A one-dimensional cluster A₃B with contact forces

The real line holds three bosons A of mass 5 and one particle B of mass 9. H = Σpᵢ²/2mᵢ + Σgᵢⱼδ(xᵢ − xⱼ) over six pairs (ħ = 1), where g(AA) = 0 and g(AB) = −1. Is A₃B stable, and where is the bottom E of its spectrum?

Decimal bounds, including those on the margin of stability, are rounded outwards (lower ones down, upper ones up). Percentages come from the printed bounds.

A pair of reduced mass μ has the cusp exp(−κ|x|), with κ = −μg: κ(AA) = 0 × 5/2 = 0 and κ(AB) = 1 × 45/14 = 45/14. So AB is bound at −½ × 45/14 × 1 = −45/28.

Hall–Post: the internal kinetic energy is the sum of the pairs' relative ones with weights (mᵢ + mⱼ)/24, and each weight divides that pair's energy. That gives E ≥ −3 × (45/28)/(7/12) = −405/49 ≥ −8.2654.

Barta: E is at least the least Hψ/ψ of any positive ψ. The product ψ of the six cusps cancels every δ, and decays in each gap at the rate a = Σκ of the pairs spanning it. With vᵢ = −∂ᵢ ln ψ/mᵢ, the two orderings up to reflection have
ordering | a | v | Hψ/ψ = −Σ½mv² | probability
AAAB | 45/14, 45/7, 135/14 | −9/14, −9/14, −9/14, 15/14 | −405/392 − 405/392 − 405/392 − 2025/392 = −405/49 | 1/4
AABA | 45/14, 45/7, 45/14 | −9/14, −9/14, 5/14, 9/14 | −405/392 − 405/392 − 225/392 − 405/392 = −180/49 | 3/4
The least value, in AAAB, proves E ≥ −405/49 ≥ −8.2654. The probabilities go as 1/Πa, and averaging gives E ≤ −135/28 ≤ −4.8214.

The v need not be a gradient. Squaring ∂ᵢ + mᵢvᵢ proves E ≥ −max Σ½mv² whenever the separation speeds of two neighbours, before and after their exchange, add up to at least −2g: 0 for AA and 2 for AB. The optimum rounds to this, with v reversed and negated in mirror images.
ordering | v | Σ½mv²
AAAB | −0.51, −0.51, −0.51, 0.84 | 5.12595
AABA | −0.72, −0.72, 0.28, 0.93 | 5.10705
In AABA, for instance, AA has 2 × 0 = 0, AB has 1 + 1 = 2 with ABAA and BA has 0.65 + 1.35 = 2 with AAAB. Hence E ≥ −5.12595.

For an upper bound, let the rate in a gap depend freely on the two groups that it separates: a = 3.7 for A–A₂B, 8.7 for B–A₃ and 6.7 for A₂–AB.
ordering | probability | v | Σ½mv² | contacts Σga
AAAB | 0.2984 | −0.74, −0.6, −0.4, 29/30 | 6.874 | −8.7
AABA | 0.7016 | −0.74, −0.6, 1/3, 0.74 | 4.138 | −6.7 − 3.7 = −10.4
The unrounded entries give E ≤ −4.9383, and sums of 3, 8 and 24 such functions, with identical particles told apart and then symmetrized, give −4.9820, −4.9964 and −5.0002 (0.77 s).

Against E ≤ −5.0002, relative gaps are 65% for Hall–Post, 65% for Barta and 2.3% for the unrounded v, whose bound is −5.1142 (5 ms). Uncertified, the optimum's multipliers (and the trial state) give probability 0.619 (0.670) to AABA and 0.381 (0.330) to AAAB, while ⟨δ⟩ is 1.70 (1.85) for AA and 3.41 (3.33) for AB.

The same bound on the fragments gives thresholds of at least −3.3239 for A + A₂B, −45/28 for A₂ + AB and 0 for B + A₃. So A₃B is stable, by at least 1.6763, or about 34% of |E|.